Casimir bounds for Cr₁₅ as a gyroelongated triangular cupola

All 15 sites are Cr³⁺ (s = 3/2). H = Σ J Sᵢ·Sⱼ over 33 bonds (model values, cm⁻¹):
J = 6 on the path 5–6–…–12, 1–2, 1–7, 2–9, 3–4, 3–9, 4–11, 5–11, 7–12, 13–14, 13–15, 14–15
J = 4 on 1–6, 1–8, 1–13, 2–3, 2–8, 2–13, 3–10, 3–14, 4–5, 4–10, 4–14, 5–12, 5–15, 6–12, 6–15
Bound E₀, the lowest of its 1.1×10⁹ energies, by splitting H into solvable pieces.

Bounds are rounded outwards (lower ones down, upper ones up). Gaps, the slack and its shares come from the printed numbers.

If H is a sum of pieces, E₀ is at least the sum of their lowest eigenvalues. S(A) sums the spins on the sites A, so S(A)² = Σ s(s+1) + 2Σ Sᵢ·Sⱼ. Two such spins of sizes a and b, coupled to c (written a ⊗ b → c), have S(A)·S(B) = [c(c+1) − a(a+1) − b(b+1)]/2. Images are under the 6 symmetries generated by (1 2)(3 6)(4 5)(7 9)(10 12)(14 15) and (1 3 5)(2 4 6)(7 9 11)(8 10 12)(13 14 15).

Minimizing each bond, E₀ ≥ −18×6×(3/2)×(3/2 + 1) − 15×4×(3/2)×(3/2 + 1) = −630. That would need S₁·S(2,6,7,8,13) = −5×3.75 = −18.75, below its minimum −12.75.

A star is a site with some of its neighbours. A linear program shares the couplings among stars:
  2 S₁·S(2,6,7,8) ≥ −2×(3/2)×(6 + 1) = −21 [6 images]
  S₁·S(2,7,8,13) ≥ −(3/2)×(6 + 1) = −10.5 [6 images]
  3 S₇·S(1,6,8,12) ≥ −3×(3/2)×(6 + 1) = −31.5; likewise S₉·S(2,3,8,10) and S₁₁·S(4,5,10,12)
  S₈·S(1,2,7,9) ≥ −(3/2)×(6 + 1) = −10.5; likewise S₁₀·S(3,4,9,11) and S₁₂·S(5,6,7,11)
  3 S₁₃·S(1,2,14,15) ≥ −3×(3/2)×(6 + 1) = −31.5; likewise S₁₄·S(3,4,13,15) and S₁₅·S(5,6,13,14)
  2 S₈·S(7,9) ≥ −2×(3/2)×(3 + 1) = −12; likewise S₁₀·S(9,11) and S₁₂·S(7,11)
Pairs in several pieces get their full J: 2×2 + 2×1 = 6 on 1–2; 2×2 = 4 on 1–6; 3 + 2 + 1 = 6 on 1–7, 7–8; 2 + 2×1 = 4 on 1–8; 3 + 1 = 4 on 1–13; 2×3 = 6 on 13–14 (and pairs equivalent by symmetry). So E₀ ≥ −6×21 − 6×10.5 − 3×31.5 − 3×10.5 − 3×31.5 − 3×12 = −445.5. No weights do better: ⟨Sᵢ·Sⱼ⟩ = −3.75 on 1–2; −2.25 on 1–6, 1–7, 1–8, 1–13; −3 on 7–8, 13–14 (and images) obeys all such inequalities at this energy. But it makes S(13,14,15)² = 11.25 + 2×(−3×3) = −6.75, below its minimum 0.75.

Adding triangles:
  S(1,2,8)² ≥ (1/2)×(3/2) = 0.75; likewise S(3,4,10)² and S(5,6,12)²
  2 S(1,2,13)² ≥ 2×(1/2)×(3/2) = 1.5; likewise S(3,4,14)² and S(5,6,15)²
  2 S(1,6,7)² ≥ 2×(1/2)×(3/2) = 1.5; likewise S(2,3,9)² and S(4,5,11)²
  S(1,7,8)² ≥ (1/2)×(3/2) = 0.75; likewise S(2,8,9)², S(3,9,10)², S(4,10,11)², S(5,11,12)² and S(6,7,12)²
  4 S₇·S(8,12) ≥ −4×(3/2)×(3 + 1) = −24; likewise S₉·S(8,10) and S₁₁·S(10,12)
  3 S(13,14,15)² ≥ 3×(1/2)×(3/2) = 2.25
Pairs in several pieces get their full J: 4 + 2 = 6 on 1–2, 1–7, 7–8; 2×2 = 4 on 1–8 (and pairs equivalent by symmetry). Subtract the squares' s(s+1) terms, 72×3.75 = 270. So E₀ ≥ 3×0.75 + 3×1.5 + 3×1.5 + 6×0.75 − 3×24 + 2.25 − 270 = −324. Bicliques such as S(1,2)·S(8,13) gain nothing.

S(A)², S(B)² and S(A)·S(B) commute, so mixed pieces are solvable too, bonded or not:
  −0.1 S(1,6,10)·S(2,3,12) + 0.175 S(1,6,10)² + 0.175 S(2,3,12)² is least at 1/2 ⊗ 1/2 → 1: −0.1×0.25 + 0.175×0.75 + 0.175×0.75 = 0.2375 [3 images]
  0.8 S(1,2)·S(3,6,13) + 1.45 S(1,2)² + 0.05 S(3,6,13)² is least at 1 ⊗ 9/2 → 7/2: 0.8×(−5.5) + 1.45×2 + 0.05×24.75 = −0.2625 [3 images]
  −0.7 S(1,8)·S(3,9,10) + 0.1 S(1,8)² + 0.75 S(3,9,10)² is least at 1 ⊗ 1/2 → 3/2: −0.7×0.5 + 0.1×2 + 0.75×0.75 = 0.4125 [6 images]
  4.5 S₇·S(1,6,8,12) + 0.85 S(1,6,8,12)² is least at 3/2 ⊗ 3 → 3/2: 4.5×(−6) + 0.85×12 = −16.8 [3 images]
  1.6 S(1,2,13)² ≥ 1.6×(1/2)×(3/2) = 1.2; likewise S(3,4,14)² and S(5,6,15)²
  0.35 S(1,8,9)² ≥ 0.35×(1/2)×(3/2) = 0.2625; likewise S(2,7,8)², S(3,10,11)², S(4,9,10)², S(5,7,12)² and S(6,11,12)²
  3 S(13,14,15)² ≥ 3×(1/2)×(3/2) = 2.25
  −0.9 S₁·S₁₂ ≥ −0.9×(3/2)×(3/2) = −2.025; likewise S₂·S₁₀, S₃·S₈, S₄·S₁₂, S₅·S₁₀ and S₆·S₈
  −0.1 S₁·S₁₅ ≥ −0.1×(3/2)×(3/2) = −0.225; likewise S₂·S₁₄, S₃·S₁₃, S₄·S₁₅, S₅·S₁₄ and S₆·S₁₃
  −0.2 S₈·S₁₀ ≥ −0.2×(3/2)×(3/2) = −0.45; likewise S₈·S₁₂ and S₁₀·S₁₂
Pairs in several pieces get their full J: 3.2 + 2.9 − 0.1 = 6 on 1–2; 0.8 − 0.1 − 0.7 = 0 on 1–3; 0.1 − 0.1 = 0 on 1–4, 1–15; 1.7 + 2×0.8 + 2×0.35 = 4 on 1–6; 4.5 + 1.5 = 6 on 1–7; 1.7 + 1.5 + 0.7 + 0.2 − 0.1 = 4 on 1–8; 0.7 − 0.7 = 0 on 1–9; 2×0.35 − 0.7 = 0 on 1–10; 1.7 − 0.1 − 0.7 − 0.9 = 0 on 1–12; 3.2 + 0.8 = 4 on 1–13; 4.5 + 1.5 + 0.7 − 0.7 = 6 on 7–8; 1.7 − 0.1 − 0.2 − 2×0.7 = 0 on 8–10 (and pairs equivalent by symmetry). Subtract the squares' s(s+1) terms, 66.9×3.75 = 250.875. So E₀ ≥ 3×0.2375 − 3×0.2625 + 6×0.4125 − 3×16.8 + 3×1.2 + 6×0.2625 + 2.25 − 6×2.025 − 6×0.225 − 3×0.45 − 250.875 = −306.3.

Any state's mean energy bounds E₀ from above. A collinear state with 2, 4, 6, 7, 9, 11, 13 down frustrates 1–8, 2–9, 2–13, 3–10, 3–14, 4–11, 5–12, 5–15, 6–7, 14–15 and gives −14×13.5 − 9×9 + 6×9 + 4×13.5 = −162. In a coupled state Sᵢ acts as gᵢS(A) (projection theorem), with g = 1 at first. Joining A to B adds the energy K times the product S(A)·S(B), where K = Σ J gᵢgⱼ over the bonds between them:
  Align S(1,3) to 3: g = 1/2.
  Align S(8,12) to 3: g = 1/2.
  Align S(9,11) to 3: g = 1/2.
  S₁₃ with S₁₅, 3/2 ⊗ 3/2 → 1: product (2 − 3.75 − 3.75)/2 = −2.75, K = 6, energy −16.5; g scales by 1/2 and 1/2.
  S(1,3) with S₂, 3 ⊗ 3/2 → 3/2: product (3.75 − 12 − 3.75)/2 = −6, K = 6×(1/2) + 4×(1/2) = 5, energy −30; g scales by (12 − 6)/3.75 = 8/5 and −3/5.
  S₇ with S(8,12), 3/2 ⊗ 3 → 3/2: product (3.75 − 3.75 − 12)/2 = −6, K = 2×6×(1/2) = 6, energy −36; g scales by (3.75 − 6)/3.75 = −3/5 and 8/5.
  S(13,15) with S₁₄, 1 ⊗ 3/2 → 1/2: product (0.75 − 2 − 3.75)/2 = −2.5, K = 2×6×(1/2) = 6, energy −15; g scales by (2 − 2.5)/0.75 = −2/3 and 5/3.
  S(1,2,3) with S₅, 3/2 ⊗ 3/2 → 3: product (12 − 3.75 − 3.75)/2 = 2.25, K = 0, energy 0; g scales by 1/2 and 1/2.
  S(7,8,12) with S₁₀, 3/2 ⊗ 3/2 → 3: product (12 − 3.75 − 3.75)/2 = 2.25, K = 0, energy 0; g scales by 1/2 and 1/2.
  S(1,2,3,5) with S₆, 3 ⊗ 3/2 → 3/2: product (3.75 − 12 − 3.75)/2 = −6, K = 4×(2/5) + 6×(1/2) = 4.6, energy −27.6; g scales by (12 − 6)/3.75 = 8/5 and −3/5.
  S(1,2,3,5,6) with S(13,14,15), 3/2 ⊗ 1/2 → 2: product (6 − 3.75 − 0.75)/2 = 0.75, K = 4×(−1/3)×(16/25) + 4×(−12/25)×(−1/3) + 4×(16/25)×(5/3) + 4×(−1/3)×(4/5) + 4×(−3/5)×(−1/3) = 284/75, energy 2.84; g scales by (3.75 + 0.75)/6 = 3/4 and 1/4.
  S(7,8,10,12) with S(9,11), 3 ⊗ 3 → 0: product (0 − 12 − 12)/2 = −12, K = 2×6×(2/5)×(1/2) + 2×6×(1/2)×(1/2) = 5.4, energy −64.8.
  S(1,2,3,5,6,13,14,15) with S₄, 2 ⊗ 3/2 → 1/2: product (0.75 − 6 − 3.75)/2 = −4.5, K = 6×(12/25) + 4×(3/5) + 4×(5/12) = 521/75, energy −31.26.
So E₀ ≤ −16.5 − 30 − 36 − 15 − 27.6 + 2.84 − 64.8 − 31.26 = −218.32, with S = 1/2 carried by S(1…6,13,14,15).

method | certified E₀ | relative gap to −238.29
33 bonds | ≥ −630.00 | 164%
+ 255 stars | ≥ −445.50 | 87%
+ 16 triangles | ≥ −324.00 | 36%
+ 18 bicliques | ≥ −324.00 | 36%
40 pieces as above | ≥ −306.30 | 29%
best mixed pieces found on pairs, ≤ 6 connected sites, stars or bicliques (0.5 s) | ≥ −279.54 | 17%
SDP, ⟨O†O⟩ ≥ 0 for O linear in the spins (22 moments, <0.1 s) | ≥ −317.72 | 33%
SDP, O quadratic (996 moments, 2 s) | ≥ −253.01 | 6.2%
collinear | ≤ −162.00 | 32%
coupled | ≤ −218.32 | 8.4%
matrix-product state (80 multiplets kept, S = 1/2, 5 s) | ≤ −238.29 | 0

Uncertified ⟨Sᵢ·Sⱼ⟩, averaged over images, in the matrix-product state (coupled state in brackets): −1.76 (−2.72) on 1–2, −1.41 (−2.70) on 1–6, −1.12 (0.00) on 1–7, −0.86 (0.00) on 1–8, −1.22 (−0.19) on 1–13, −1.99 (−2.80) on 7–8, −1.53 (−1.75) on 13–14. The last split's slack, −238.29 + 306.3 = 68.01, divides among its pieces by how far their means in that state (from unrounded correlations) exceed their minima:
piece | mean | minimum | share with images
−0.7 S(1,8)·S(3,9,10) + 0.1 S(1,8)² + 0.75 S(3,9,10)² | 3.13 | 0.4125 | 24%
0.35 S(1,8,9)² | 2.9 | 0.2625 | 23%
1.6 S(1,2,13)² | 4.6 | 1.2 | 15%
0.8 S(1,2)·S(3,6,13) + 1.45 S(1,2)² + 0.05 S(3,6,13)² | 1.8 | −0.2625 | 9%
−0.1 S(1,6,10)·S(2,3,12) + 0.175 S(1,6,10)² + 0.175 S(2,3,12)² | 2.0 | 0.2375 | 8%
4.5 S₇·S(1,6,8,12) + 0.85 S(1,6,8,12)² | −15.25 | −16.8 | 7%
−0.9 S₁·S₁₂ | −1.32 | −2.025 | 6%
3 S(13,14,15)² | 6.2 | 2.25 | 6%
−0.2 S₈·S₁₀ | −0.04 | −0.45 | 2%
−0.1 S₁·S₁₅ | −0.17 | −0.225 | <0.5%